Cluster expansion of a lattice gas on the square-kagome lattice: how to share the energy among clusters

The infinite square-kagome lattice has sites (−1,−1), (1,−1), (−1,1), (1,1) of type A and (3,0), (0,3) of type B, repeated with periods (6,0) and (0,6), with metric R² = x² + y². Each site has an occupation n = 0 or 1, and H = Σ V nᵢnⱼ + Σ W nᵢnⱼnₖ − Σ μ nᵢ, counting each pair once, with couplings labelled by symmetry class. W₁ acts on every image of the triangle (1,−1), (3,0), (1,1) (2/3 per site). W₂ acts on every image of the right triangle (1,−1), (−1,1), (1,1) (2/3 per site).

class | R² | example | pairs per site
1 | 4 | (−1,1) to (1,1), A–A | 2/3
2 | 5 | (1,1) to (3,0), A–B | 4/3
3 | 8 | (−1,−1) to (1,1), A–A | 1/3

Bound the ground-state energy per site, E₀, for (V₁, V₂, V₃, W₁, W₂, μ) = (6, 4, 2, 1, 1, 8), (5, 2, −1, −1, −1, 4) and (5, 4, 3, 1, 1, 10).

With spatial averages θ = ⟨n⟩, P = ⟨nᵢnⱼ⟩ and T = ⟨nᵢnⱼnₖ⟩, the energy per site is E = (2/3)V₁P₁ + (4/3)V₂P₂ + (1/3)V₃P₃ + (2/3)W₁T₁ + (2/3)W₂T₂ − (2/3)μθ_A − (1/3)μθ_B. If a cluster's energy ε averages to E over its symmetry images, then E₀ ≥ min ε. Equal shares divide each coefficient by the number of such terms in the cluster. Optimized shares, from a linear program, move weight between terms that are congruent under the lattice's symmetries. Consistent marginals also allow differences of congruent products that are not in H, which average to zero too. Every bound is checked exactly on all states. The clusters need not be nested, and a site's letter also stands for its value.

sites | cluster | terms in θ_A, θ_B, P₁, P₂, P₃, T₁, T₂ | states up to symmetry
6 | a (−1,−1), b (1,−1), c (−3,0), d (3,0), e (−1,1), f (1,1) | 4, 2, 4, 4, 2, 2, 4 | 24
8 | a (0,−3), b (−1,−1), c (1,−1), d (−3,0), e (3,0), f (−1,1), g (1,1), k (0,3) | 4, 4, 4, 8, 2, 4, 4 | 51
9 | a (−1,−1), b (1,−1), c (5,−1), d (7,−1), e (3,0), f (−1,1), g (1,1), k (5,1), l (7,1) | 8, 1, 8, 4, 4, 2, 8 | 152
11 | a (−1,−1), b (1,−1), c (5,−1), d (7,−1), e (−3,0), f (3,0), g (9,0), k (−1,1), l (1,1), m (5,1), o (7,1) | 8, 3, 8, 8, 4, 4, 8 | 576

The 6-site cluster can be checked by hand. The table below lists its states up to symmetry, with their sums of the terms in θ_A, θ_B, P₁, P₂, P₃, T₁, T₂, and their energies.
For (6, 4, 2, 1, 1, 8), equal shares for (θ_A, θ_B, P₁, P₂, P₃, T₁, T₂) are (−4/3, −4/3, 1, 4/3, 1/3, 1/3, 1/6), which gives ε₁ ≥ −3. Adding −(1/3)(ab + ef) + (1/3)(ae + bf), which averages to 0, gives ε₁′ ≥ −8/3.
For (5, 2, −1, −1, −1, 4), equal shares are (−2/3, −2/3, 5/6, 2/3, −1/6, −1/3, −1/6), which gives ε₂ ≥ −3/2.
For (5, 4, 3, 1, 1, 10), equal shares are (−5/3, −5/3, 5/6, 4/3, 1/2, 1/3, 1/6), which gives ε₃ ≥ −25/6. Adding −(1/2)(ab + ef) + (1/2)(ae + bf), which averages to 0, gives ε₃′ ≥ −11/3.

abcdef | sums of its terms | 6ε₁ | 6ε₁′ | 6ε₂ | 6ε₃ | 6ε₃′
000000 | 0, 0, 0, 0, 0, 0, 0 | 0 | 0 | 0 | 0 | 0
000001 | 1, 0, 0, 0, 0, 0, 0 | −8 | −8 | −4 | −10 | −10
000011 | 2, 0, 1, 0, 0, 0, 0 | −10 | −12 | −3 | −15 | −18
000100 | 0, 1, 0, 0, 0, 0, 0 | −8 | −8 | −4 | −10 | −10
000101 | 1, 1, 0, 1, 0, 0, 0 | −8 | −8 | −4 | −12 | −12
000110 | 1, 1, 0, 0, 0, 0, 0 | −16 | −16 | −8 | −20 | −20
000111 | 2, 1, 1, 1, 0, 0, 0 | −10 | −12 | −3 | −17 | −20
001100 | 0, 2, 0, 0, 0, 0, 0 | −16 | −16 | −8 | −20 | −20
001101 | 1, 2, 0, 1, 0, 0, 0 | −16 | −16 | −8 | −22 | −22
001111 | 2, 2, 1, 2, 0, 0, 0 | −10 | −12 | −3 | −19 | −22
010001 | 2, 0, 1, 0, 0, 0, 0 | −10 | −8 | −3 | −15 | −12
010010 | 2, 0, 0, 0, 1, 0, 0 | −14 | −14 | −9 | −17 | −17
010011 | 3, 0, 2, 0, 1, 0, 1 | −9 | −9 | −4 | −16 | −16
010101 | 2, 1, 1, 2, 0, 1, 0 | 0 | 2 | −1 | −7 | −4
010110 | 2, 1, 0, 1, 1, 0, 0 | −14 | −14 | −9 | −19 | −19
010111 | 3, 1, 2, 2, 1, 1, 1 | 1 | 1 | −2 | −8 | −8
011001 | 2, 1, 1, 0, 0, 0, 0 | −18 | −16 | −7 | −25 | −22
011011 | 3, 1, 2, 1, 1, 0, 1 | −9 | −9 | −4 | −18 | −18
011101 | 2, 2, 1, 2, 0, 1, 0 | −8 | −6 | −5 | −17 | −14
011110 | 2, 2, 0, 2, 1, 0, 0 | −14 | −14 | −9 | −21 | −21
011111 | 3, 2, 2, 3, 1, 1, 1 | 1 | 1 | −2 | −10 | −10
110011 | 4, 0, 4, 0, 2, 0, 4 | 0 | 0 | −2 | −10 | −10
110111 | 4, 1, 4, 2, 2, 1, 4 | 10 | 10 | 0 | −2 | −2
111111 | 4, 2, 4, 4, 2, 2, 4 | 20 | 20 | 2 | 6 | 6

For (6, 4, 2, 1, 1, 8), take vacancies on type A and particles on type B. Its moments (θ_A, θ_B, P₁, P₂, P₃, T₁, T₂) are (0, 1, 0, 0, 0, 0, 0), so E₀ ≤ −8/3. The table gives a lowest state of each cluster under equal shares, and its lower bounds. Gaps, in brackets, are relative to the ordering energy (a uniformly random configuration’s energy minus this one’s), −4/3 + 8/3 = 4/3. Consistent marginals gain nothing over optimized shares on these clusters. An entry “same” repeats the bound to its left.

sites | lowest state | equal | optimized
6 | 011001 | −3 (25%) | −8/3
8 | 00110001 | −8/3 | same
9 | 100111001 | −13/3 (125%) | −8/3
11 | 01101010110 | −31/9 (58%) | −8/3

So E₀ = −8/3. On 6 sites equal shares pick 011001, which, averaged over the cluster's symmetries, gives ⟨ae⟩ = 1/2 but ⟨ab⟩ = 0, although these are congruent.

For (5, 2, −1, −1, −1, 4), take particles only where x − y ≡ 1, 2 mod 3 (6-site cell). Its moments are (1/2, 0, 0, 0, 1/2, 0, 0), so E₀ ≤ −3/2. Gaps, in brackets, are relative to the ordering energy, −3/4 + 3/2 = 3/4. Consistent marginals gain nothing over optimized shares on these clusters.

sites | lowest state | equal | optimized
6 | 010010 | −3/2 | same
8 | 00100100 | −3/2 | same
9 | 000011001 | −2 (67%) | −3/2
11 | 01011011010 | −31/18 (30%) | −3/2

So E₀ = −3/2. On 9 sites equal shares pick 000011001, which gives ⟨b⟩ = 0 but ⟨a⟩ = 1/2.

For (5, 4, 3, 1, 1, 10), take particles only where x − y ≡ 3, 4 mod 6 (6-site cell). Its moments are (1/4, 1, 0, 1/4, 0, 0, 0), so E₀ ≤ −11/3. Gaps, in brackets, are relative to the ordering energy, −29/12 + 11/3 = 5/4. Consistent marginals gain nothing over optimized shares on these clusters.

sites | lowest state | equal | optimized
6 | 011001 | −25/6 (40%) | −11/3
8 | 01111001 | −11/3 | same
9 | 100111001 | −35/6 (173%) | −11/3
11 | 01101010110 | −85/18 (84%) | −11/3

So E₀ = −11/3.

The linear programs for the two largest clusters took 0.06 s on 9 sites and 0.2 s on 11 sites.